Two fermions and an impurity in a one-dimensional trap

Two identical fermions A of mass 1 and an atom B of mass 4 move on a continuous line, each in a harmonic trap with ħ = ω = 1. Pairs repel by gδ(x − x′), with g(AB) = 2. E is the second level of even parity of the internal motion, without the centre of mass's ½.

Bounds are rounded outwards (lower ones down, upper ones up). Gaps come from the printed numbers.

In mass-scaled coordinates this is a plane oscillator, where a pair of reduced mass μ makes a δ line of strength γ = g√μ: 2√(4/5) = 1.7889 for AB. Each ordering fills a wedge of angle φ, with cos²φ = (1/2) × (4/5)/1² = 2/5 (50.768°) for AAB and cos²φ = (4/5) × (4/5)/4² = 1/25 (78.463°) for ABA. Free levels are 3, 5, 5, 7, 7, 7, 9, 9, …, and hard cores on all three pairs give 1 + 360°/78.463° in ABA, so 5 ≤ E ≤ 5.589.

In the free states with (3, 1) and (1, 3) quanta along and across AA, √π V = 2 × 1.7889 × [[39/125, 36/125], [36/125, 54/125]] ≈ [[1.116, 1.030], [1.030, 1.546]], with eigenvalues 0.279 and 2.383, so first order estimates 5 + 0.279/√π = 5.157.

Weinstein weakens each line by letting it act on only n Hermite modes. With G their free resolvent, each negative eigenvalue of 1/γ + G(ε) is a level lifted above ε. One mode for each line lifts this level by less than 0.01.

Rayleigh–Ritz with polynomials in each wedge's polar coordinates gives upper bounds. Gaps are relative to the shift from 5, about 0.153.
n | trial functions | lower | upper | gap | time
1 | hard cores | 5.00 | 5.59 | 386% | 40 ms
2 | hard cores | 5.08 | 5.59 | 333% | 40 ms
4 | 36 | 5.152938 | 5.153033 | 0.062% | 50 ms
8 | 78 | 5.15295075 | 5.15295108 | 0.00022% | 60 ms
So 5.15295075 ≤ E ≤ 5.15295108.

The same methods enclose the other low levels of this symmetry.
level | free | bounds (lower at n = 8) | all cores hard
lowest | 3 | [3.873482, 3.873486] | 1 + 180°/50.768° ≈ 4.546 in AAB
third | 5 | [5.816044, 5.816057] | 3 + 180°/50.768° ≈ 6.546 in AAB
fourth | 7 | [7.133473, 7.133476] | 3 + 360°/78.463° ≈ 7.588 in ABA
fifth | 7 | [7.475662, 7.475664] | 1 + 360°/50.768° ≈ 8.091 in AAB
sixth | 7 | [7.773854, 7.773896] | 5 + 180°/50.768° ≈ 8.546 in AAB

Scaling all couplings:
g(AB) | lower at n = 16 | upper
0.2 | 5.0157815 | 5.0157816
1 | 5.0790432 | 5.0790433
4 | 5.2670720 | 5.2670721
20 | 5.4984961 | 5.4984963